Two biased qubits with XY exchange, and one mode with rotating-wave coupling

With Pauli matrices X, Y, Z and an untruncated oscillator a, in units of a's quantum,
H = 0.1(X₁ + X₂) + 0.5(Z₁ + Z₂) − 0.25(X₁X₂ + Y₁Y₂) + a†a + [(0.8X₁ − 0.8iY₁ + 0.4X₂ − 0.4iY₂)a† + h.c.].
Bound the ground energy E from below, by sums of squares and by constraints on the ground state's moments.

Bounds are rounded outwards (lower ones down, upper ones up). Gaps and percentages come from the printed numbers, unless stated otherwise.

H is real. A Ritz state with up to 6 quanta gives E ≤ −2.3044517, which is S ≈ 1.27 below the uncoupled level at −1.038. Dropping the square A†A with A = 0.8X₁ − 0.8iY₁ + 0.4X₂ − 0.4iY₂ + a leaves −1.6 + 0.1(X₁ + X₂) − 0.78Z₁ + 0.18Z₂ − 0.89(X₁X₂ + Y₁Y₂), so E ≥ −3.6426, a gap of 1.1 S.

Any other squares A†A may be dropped too, if what remains acts on the qubits alone. Letting A combine a, a† and qubit operators of the same symmetry gives −2.6391, closing 75% of that gap. Further terms in A, the best pair first, with the runners-up in brackets:
Z₁a and Z₁a†: −2.3095, 99.6% closed (in their place, the pair with Z₁Z₂a would reach about −2.4409 and that with Z₂a −2.4556).
X₁a and X₁a†: −2.30536, 99.9% closed (in their place, the pair with iY₁a would reach about −2.30536 and that with X₁Z₂a −2.30619).

Pruned and rounded, such a certificate is H = R + Σ Qᵢⱼvᵢ†vⱼ, with Q positive semidefinite and given by its lower triangle:
v = (X₁, iY₁, iY₂, Z₁X₂, iZ₁Y₂, a, a†, Z₁a, Z₁a†),
Q = [0.531; −0.074, 0.549; −0.156, 0.01, 0.122; −0.092, −0.009, −0.147, 0.428; 0.063, −0.197, 0.09, −0.25, 0.223; 0.254, −0.199, −0.129, 0.098, 0.006, 0.218; 0.135, 0.171, −0.015, −0.098, −0.01, −0.015, 0.114; −0.273, 0.287, −0.079, 0.401, −0.338, −0.086, −0.041, 0.578; 0.157, 0.124, −0.063, −0.001, −0.052, 0.041, 0.086, 0.015, 0.09].
Expanding reproduces H's terms with oscillators, here up to adjoints:
X₁a: 0.254 + 0.135 + 0.287 + 0.124 = 0.8
iY₁a: 0.273 + 0.157 + 0.199 + 0.171 = 0.8
X₂a: 0.401 − 0.001 = 0.4
iY₂a: 0.129 − 0.015 + 0.338 − 0.052 = 0.4
a†a: 0.218 + 0.114 + 0.578 + 0.09 = 1
Z₁X₂a: 0.098 − 0.098 = 0
iZ₁Y₂a: 0.079 − 0.063 − 0.006 − 0.01 = 0
a²: −0.015 + 0.015 = 0
Z₁a²: 0.041 − 0.041 = 0
Z₁a†a: −2·0.086 + 2·0.086 = 0
What remains is R = −2.057 + 0.1(X₁ + X₂) − 0.232X₁X₂ − 0.396Y₁Y₂ − 0.294Z₁Z₂, whose lowest eigenvalue gives E ≥ −2.515. This short version closes 84% of the first gap.

Allowing every A that is linear in the oscillator is the same as minimizing ⟨H⟩ over moments of degree 2 with all ⟨A†A⟩ ≥ 0, and gives −2.30460. An eigenstate also has ⟨[H, O]⟩ = 0, which that optimum violates. Of the most violated cases, these four gain most, with shares from unrounded bounds:
[H, X₁a] = −0.8 − 0.8Z₁ − 0.4X₁X₂ + 0.4iX₁Y₂ − X₁a + iY₁a + 0.5iZ₁Y₂a + 1.6(Z₁a² − Z₁a†a) has the mean −0.011. Imposed alone, it closes 8.5% of what is left.
[H, X₁Z₂a] = −0.8Z₂ + 0.4X₁X₂ − 0.4iX₁Y₂ − 0.8Z₁Z₂ + 0.5iY₂a − 0.2iX₁Y₂a − X₁Z₂a + iY₁Z₂a − 0.8(X₁X₂a² − X₁X₂a†a) − 0.8i(X₁Y₂a² + X₁Y₂a†a) + 1.6(Z₁Z₂a² − Z₁Z₂a†a) has the mean 0.013. Imposed alone, it closes 7.3% of what is left.
[H, iY₁a] = −0.8 − 0.8Z₁ − 0.4iY₁X₂ − 0.4Y₁Y₂ + X₁a − iY₁a − 0.2Z₁a + 0.5Z₁X₂a − 1.6(Z₁a² + Z₁a†a) has the mean 0.011. Imposed alone, it closes 4.7% of what is left.
[H, iY₁Z₂a] = −0.8Z₂ + 0.4iY₁X₂ + 0.4Y₁Y₂ − 0.8Z₁Z₂ + 0.5X₂a + X₁Z₂a + 0.2(Y₁Y₂a − Z₁Z₂a) − iY₁Z₂a − 0.8i(Y₁X₂a² − Y₁X₂a†a) + 0.8(Y₁Y₂a² + Y₁Y₂a†a) − 1.6(Z₁Z₂a² + Z₁Z₂a†a) has the mean −0.013. Imposed alone, it closes 4.2% of what is left.
A ground state has ⟨O†[H, O]⟩ ≥ 0 as well, since O cannot lower its energy. One case limits the fourth moment:
O = a²: ⟨1.6X₁a†²a − 1.6iY₁a†²a + 0.8X₂a†²a − 0.8iY₂a†²a + 2a†²a²⟩ ≤ 0.

In the table O runs over the products whose commutator fits the degree, and ⟨Oᵢ†[H, Oⱼ]⟩ is a positive matrix. A row keeps the bound from a subset of its constraints if that came out higher.
constraints | moments | lower bound | gap/S | time
degree 2: squares | 51 | −2.30460 | 1.2e-4 | 20 ms
and [H, O] | 51 | −2.304504 | 4.1e-5 | 20 ms
and O†[H, O] | 51 | −2.304501 | 3.9e-5 | 40 ms
degree 4: squares alone | 125 | −2.30460 | 1.2e-4 | 0.1 s
and O†[H, O] for O = a² | 125 | −2.304478 | 2.1e-5 | 40 ms
and [H, O] | 125 | −2.3044586 | 5.4e-6 | 50 ms
and O†[H, O] | 125 | −2.3044586* | 5.4e-6 | 0.2 s
*Proved, but the solver was too inaccurate to tell whether these constraints give more.
Squares of degree 4 alone gain nothing, as their quartic terms cannot cancel. The solver's residuals are bounded with the ground state's ‖aᵏψ‖ ≤ 2.4ᵏ, which follows from taking those powers for O. Maximizing ⟨H⟩ under the last row's constraints gives E ≤ −2.304440 with no trial state.

With ⟨H⟩ held below the Ritz bound, the sixth row encloses these moments of the equal mixture of ground states:
moment | first row's optimum (uncertified) | proved
⟨X₁⟩ | −0.691 | [−0.6910, −0.6900]
⟨Z₁⟩ | −0.091 | [−0.0917, −0.0916]
⟨X₂⟩ | −0.708 | [−0.7080, −0.7070]
⟨Z₂⟩ | −0.281 | [−0.2813, −0.2812]
⟨X₁X₂⟩ | 0.661 | [0.6624, 0.6626]
⟨Y₁Y₂⟩ | 0.398 | [0.3964, 0.3966]
⟨X₁a⟩ | −0.782 | [−0.7855, −0.7853]
⟨iY₁a⟩ | −0.476 | [−0.4711, −0.4709]
⟨X₂a⟩ | −0.748 | [−0.7507, −0.7504]